Casimir inequalities for the spin-1 Heisenberg two-leg ladder

Each cell n ∈ ℤ has spins aₙ and bₙ of length 1 (ħ = 1), and

H = Σₙ [4 (aₙ·aₙ₊₁ + bₙ·bₙ₊₁) − aₙ·bₙ].

Bound the ground-state energy per cell, e, in exact rationals by adding angular momenta.

Bounds and percentage ranges are rounded outwards (lower ends down, upper ends up), but a fraction's decimal after ≈ is rounded to the nearest. The gap and percentages come from the printed bounds.

Averaged over n, let x = ⟨aₙ·aₙ₊₁ + bₙ·bₙ₊₁⟩/2 and y = ⟨aₙ·bₙ⟩, so that e = 8x − y. A block here is two groups of spins, with one coupling inside each and one between them. The pairs in a group of total length A add up to [A(A + 1) − Σs(s + 1)]/2, and groups of lengths A ≥ B have a scalar product in [−B(A + 1), AB]. A block's lowest level, averaged over its images under the lattice's symmetries, is a linear inequality on the means, and a linear program combines these.

Single bonds give x ≥ −2 and y ≤ 1, so e ≥ −16 − 1 = −17.

Blocks of three spins:
- a₂·(a₁ + a₃) ≥ −1×(2 + 1), so x ≥ −3/2 (the last optimum had −2).
Then e = 8x − y ≥ −12 − 1 = −13. An optimal point is x = −3/2, y = 1. Such blocks of four, five or six gain nothing in x and y alone.

All two-group blocks of up to six among seven consecutive spins (ordered a₁, b₁, a₂, …), with 7 unknowns, stay at −13.

From above, take products of blocks in which two groups at full length are coupled to their least total spin. The projection theorem gives the moments, and a bond between blocks has their product. Periods of 1, 2, 3 and 4 cells were searched.
- Single spins, repeated every two cells: point a₁, b₁ up and a₂, b₂ down. Then x = −1 and y = 1, so e ≤ −9.
- Pairs: nothing lower was found.
- Up to five spins, repeated every four cells: couple a₂ + a₄ (spin 2) with a₃ to total spin 1, pointing down, so that, for example, ⟨a₂·a₃⟩ = −3/2, ⟨aᶻ₂⟩ = −3/4 and ⟨aᶻ₃⟩ = 1/2; likewise b₂ + b₄ with b₃, pointing down; point a₁, b₁ up. Then x = (−4×3/4 − 4×3/2)/8 = −9/8 and y = (1 + 2×9/16 + 1/4)/4 = 19/32, so e ≤ −307/32 ≈ −9.5938.

Numerically, locally translation-invariant density matrices on 7 spins certify e ≥ −12.318 (0.3 s for the best cluster tried), and a matrix-product state of bond dimension 32 certifies e ≤ −11.640 (1 s). The gap between the rational bounds −13 and −307/32 is 3.41, about 29% of |e| ≈ 11.640. By the numerical bounds, the rational lower bound's own error is 20 to 40% of that gap.

The matrix-product state has x = −1.3694 and y = 0.6854 (uncertified). Its excess over −13, which includes its own error, is the sum of each inequality's slack times its multiplier:

inequality | slack | multiplier | product
x ≥ −3/2 | 0.1306 | 8 | 1.0448
y ≤ 1 | 0.3146 | 1 | 0.3146

These products, from the rounded means, add up to 1.3594.